Density-matrix bounds for SnF₂ as F1–Sn–F2 bends, (8e, 7o)

The model geometry is C2v, with these bond lengths in Å: each Sn–F 1.95. Angle: F1–Sn–F2 96°. From there the angle F1–Sn–F2 is set to θ = 75°, 90°, 105°, 120°, 135°, 150°, 165° and 180°. At each point H is the Coulomb Hamiltonian of 8 electrons in the 7 natural orbitals of a ¹A₁ CASSCF/def2-SVP (core potential on Sn) solution, with 16 inner orbitals (8 a₁, 1 a₂, 2 b₁, 5 b₂) kept full. This finite model is defined by its integrals in double precision, and its lower bounds say nothing about the continuum.

Orbitals at 90° (C2v labels; main atomic weights; outer means beyond the valence shells):
1 (b₁): π(Sn–F); F 2p 92%
2 (a₂): nonbonding π; F 2p 100%
3 (a₁): σ(Sn–F); F 2p 78%, Sn 5p 16%
4 (b₂): σ(Sn–F); F 2p 85%, Sn 5p 9%
5 (a₁), 6 (b₂): partly outer
7 (b₁): partly outer F p

E(θ) is H's lowest singlet eigenvalue, in millihartree (mEh) from −412.129 hartree. The correlation energy will mean its depth below the restricted Hartree–Fock solution of H that is reached from Φ, the closed-shell determinant of these orbitals with most weight in that state. How do the lower bounds hold up along this path, and do MP2 or coupled cluster fall below them?

Energy bounds are rounded outwards (lower ones down, upper ones up), and MP2, CCSD and CCSD(T) energies towards E. The bounds' gaps, and the percentages that follow, come from the printed numbers.

⟨H⟩ is linear in the one- and two-electron density matrices (the moments), so its minimum under conditions that every state obeys is a lower bound, here certified in interval arithmetic. The minimizing moments are called the optimum. With annihilators a, occupations n = a†a and their total N, ⟨B†B⟩ ≥ 0 for any linear combination B of monomials aa (D), a†a† (Q) or a†a (G). For aaa (T1) or a†aa (T2), the three-electron terms cancel in ⟨B†B + BB†⟩ ≥ 0. The moments are spin-invariant, and obey the sum rules ⟨X(N − 8)⟩ = ⟨XS_z⟩ = 0 for X = 1 or a†a.

Full CI gives the trial state Ψ (¹A₁), which is numerically exact, so the gaps below are the lower bounds' own slack.
θ | natural occupations | weight of Φ | correlation energy | E ≤
75° | 1.99 1.99 1.98 1.98 0.02 0.02 0.02 | 0.97 | 74.2 | −59.945
90° | 1.99 1.99 1.98 1.98 0.02 0.02 0.02 | 0.97 | 72.0 | −72.397
105° | 1.99 1.99 1.98 1.98 0.02 0.02 0.02 | 0.97 | 71.2 | −69.369
120° | 1.99 1.99 1.98 1.98 0.02 0.02 0.02 | 0.97 | 71.0 | −56.882
135° | 1.99 1.99 1.98 1.98 0.02 0.02 0.02 | 0.97 | 70.6 | −38.509
150° | 1.99 1.99 1.98 1.98 0.02 0.02 0.02 | 0.97 | 69.4 | −17.524
165° | 1.99 1.99 1.98 1.98 0.02 0.02 0.02 | 0.97 | 66.7 | 1.020
180° | 1.99 1.99 1.99 1.98 0.02 0.02 0.01 | 0.98 | 63.1 | 10.160

Lower bounds, with each gap as a share of the correlation energy:
θ | DQ | DQG | DQG+T1 | DQG+T1+T2
75° | −219.3 (215%) | −62.58 (3.6%) | −60.982 (1.4%) | −60.020 (0.10%)
90° | −224.3 (211%) | −75.12 (3.8%) | −73.469 (1.5%) | −72.463 (0.092%)
105° | −218.3 (209%) | −72.23 (4.0%) | −70.490 (1.6%) | −69.431 (0.087%)
120° | −204.3 (208%) | −59.82 (4.1%) | −58.026 (1.6%) | −56.942 (0.085%)
135° | −184.3 (207%) | −41.37 (4.1%) | −39.622 (1.6%) | −38.568 (0.084%)
150° | −160.6 (206%) | −20.11 (3.7%) | −18.533 (1.5%) | −17.582 (0.084%)
165° | −136.9 (207%) | −1.27 (3.4%) | 0.176 (1.3%) | 0.964 (0.084%)
180° | −123.1 (211%) | 7.54 (4.2%) | 9.267 (1.4%) | 10.098 (0.098%)
mean seconds | 0.09 | 0.2 | 0.4 | 1.6

Next is the DQG optimum, uncertified. An eigenvalue is the least value of a condition's mean square over B with coefficients of norm 1 (– if above −10⁻⁵).
θ | DQG gap | largest difference from Ψ's occupations | T1 eigenvalue | T2 eigenvalue | gap closed by T1
75° | 2.635 | 0.0033 | −0.0013 | −0.0025 | 61%
90° | 2.723 | 0.0044 | −0.0014 | −0.0028 | 61%
105° | 2.861 | 0.0053 | −0.0015 | −0.0032 | 61%
120° | 2.938 | 0.0057 | −0.0016 | −0.0033 | 61%
135° | 2.861 | 0.0055 | −0.0016 | −0.0032 | 61%
150° | 2.586 | 0.0043 | −0.0015 | −0.0025 | 61%
165° | 2.29 | 0.0018 | −0.0023 | −0.0027 | 63%
180° | 2.62 | 0.0028 | −0.0013 | −0.0022 | 66%

At 90°, Ψ has the leading weights |2222000⟩ 0.970, |2211110⟩ 0.0070, |2121101⟩ 0.0038 (digits are occupations of that point's natural orbitals, in order). The DQG optimum violates T2, for example on orbitals 3, 4 [σ(Sn–F)], 5, 6 [partly outer] and 7 [partly outer F p]. Take B₁ = a†₇↑a₅↑a₃↑ and B₂ = a†₇↑a₆↑a₄↑ (braces are anticommutators).
rounded mean of | Ψ | DQG
{B₁†, B₁} = n₃↑n₅↑(1−n₇↑) + (1−n₃↑)(1−n₅↑)n₇↑ = n₇↑ + n₃↑n₅↑ − n₃↑n₇↑ − n₅↑n₇↑ | 0.0062 | 0.0080
{B₂†, B₂} = n₄↑n₆↑(1−n₇↑) + (1−n₄↑)(1−n₆↑)n₇↑ | 0.0049 | 0.0022
{B₁†, B₂} = [(1−n₇↑) + n₇↑]a†₃↑a†₅↑a₆↑a₄↑ = a†₃↑a†₅↑a₆↑a₄↑ | −0.0052 | −0.0050
In the last column the cross term's size exceeds the Cauchy–Schwarz limit √(0.0080×0.0022) = 0.0042. For B = B₁ + 2B₂, ⟨B†B + BB†⟩ = 0.0080 + 4×0.0022 − 4×0.0050 = −0.0032, against 0.0050 in Ψ. Alone, this 2×2 block gives E ≥ −75.03, closing 3.3% of the gap.

That optimum also violates T1, for example on orbitals 4 [σ(Sn–F)] and 5, 6 [partly outer]. For B = a₆↑a₅↑a₄↑, {B†, B} = n₄↑n₅↑n₆↑ + (1−n₄↑)(1−n₅↑)(1−n₆↑) = 1 − n₄↑ − n₅↑ − n₆↑ + n₄↑n₅↑ + n₄↑n₆↑ + n₅↑n₆↑ has the mean 0.0001 in Ψ, but −0.0006 in that optimum. Alone, this inequality gives E ≥ −75.10, closing 0.7% of the gap.

At 120°, where the DQG gap is largest in mEh, Ψ has the leading weights |2222000⟩ 0.971, |2211110⟩ 0.0072, |2121101⟩ 0.0036. The DQG optimum violates T2, for example on orbitals 3, 4 [σ(Sn–F)], 5 [σ*(Sn–F)] and 6, 7 [partly outer F p]. Take B₁ = a†₇↑a₅↑a₄↑ and B₂ = a†₇↑a₆↑a₃↑.
rounded mean of | Ψ | DQG
{B₁†, B₁} = n₄↑n₅↑(1−n₇↑) + (1−n₄↑)(1−n₅↑)n₇↑ = n₇↑ + n₄↑n₅↑ − n₄↑n₇↑ − n₅↑n₇↑ | 0.0059 | 0.0090
{B₂†, B₂} = n₃↑n₆↑(1−n₇↑) + (1−n₃↑)(1−n₆↑)n₇↑ | 0.0049 | 0.0018
{B₁†, B₂} = [(1−n₇↑) + n₇↑]a†₄↑a†₅↑a₆↑a₃↑ = a†₄↑a†₅↑a₆↑a₃↑ | −0.0051 | −0.0054
In the last column the cross term's size exceeds the Cauchy–Schwarz limit √(0.0090×0.0018) = 0.0040. For B = B₁ + 2B₂, ⟨B†B + BB†⟩ = 0.0090 + 4×0.0018 − 4×0.0054 = −0.0054, against 0.0051 in Ψ. Alone, this 2×2 block gives E ≥ −59.64, closing 6.1% of the gap.

That optimum also violates T1, for example on orbitals 2 [nonbonding π], 5 [σ*(Sn–F)] and 7 [partly outer F p]. For B = a₇↑a₅↑a₂↑, {B†, B} = n₂↑n₅↑n₇↑ + (1−n₂↑)(1−n₅↑)(1−n₇↑) = 1 − n₂↑ − n₅↑ − n₇↑ + n₂↑n₅↑ + n₂↑n₇↑ + n₅↑n₇↑ has the mean 0.0007 in Ψ, but −0.0007 in that optimum. Alone, this inequality gives E ≥ −59.79, closing 1.0% of the gap.

At 180°, Ψ has the leading weights |2222000⟩ 0.977, |2211101⟩ 0.0044, |2121110⟩ 0.0042. The DQG optimum violates T2, for example on orbitals 3 [σ(Sn–F)], 4 [σ*(Sn–F)], 5, 6 [partly outer F p] and 7 [outer F p]. Take B₁ = a†₆↑a₅↑a₄↑ and B₂ = a†₆↑a₇↑a₃↑.
rounded mean of | Ψ | DQG
{B₁†, B₁} = n₄↑n₅↑(1−n₆↑) + (1−n₄↑)(1−n₅↑)n₆↑ = n₆↑ + n₄↑n₅↑ − n₄↑n₆↑ − n₅↑n₆↑ | 0.00410 | 0.00493
{B₂†, B₂} = n₃↑(1−n₆↑)n₇↑ + (1−n₃↑)n₆↑(1−n₇↑) | 0.00326 | 0.00164
{B₁†, B₂} = [(1−n₆↑) + n₆↑]a†₄↑a†₅↑a₇↑a₃↑ = a†₄↑a†₅↑a₇↑a₃↑ | −0.00344 | −0.00325
In the last column the cross term's size exceeds the Cauchy–Schwarz limit √(0.00493×0.00164) = 0.00284. For B = B₁ + 2B₂, ⟨B†B + BB†⟩ = 0.00493 + 4×0.00164 − 4×0.00325 = −0.00151, against 0.00338 in Ψ. Alone, this 2×2 block, the better of two tried, gives E ≥ 7.61, closing 2.7% of the gap.

MP2, CCSD (iterated from the CISD amplitudes) and CCSD(T) are floating-point values for the same H, on the restricted Hartree–Fock solution that Φ relaxes to.
θ | HOMO–LUMO gap (hartree) | MP2 | CCSD | CCSD(T)
75° | 1.27 | −48.6 | −58.72 | −59.807
90° | 1.30 | −61.4 | −71.28 | −72.275
105° | 1.27 | −58.6 | −68.29 | −69.254
120° | 1.25 | −46.3 | −55.79 | −56.771
135° | 1.26 | −28.2 | −37.41 | −38.401
150° | 1.30 | −7.8 | −16.43 | −17.423
165° | 1.30 | 10.0 | 2.03 | 1.111
180° | 1.31 | 18.5 | 11.09 | 10.241
All the values shown lie above the upper bounds, and so above E.

One point's lower bound and another's upper bound enclose E(180°) − E(90°), which the trial energies put at 82.557.
conditions | at least | at most | width over that
DQG | 7.54 − (−72.397) = 79.937 | 10.160 − (−75.12) = 85.28 | 6.5%
DQG+T1 | 9.267 − (−72.397) = 81.664 | 10.160 − (−73.469) = 83.629 | 2.4%
DQG+T1+T2 | 10.098 − (−72.397) = 82.495 | 10.160 − (−72.463) = 82.623 | 0.16%
DQG proves that 90° is the lowest of these points in this orbital space, whereas DQ cannot rule out 75°, 105°, 120°, 135°, 150°, 165° or 180°.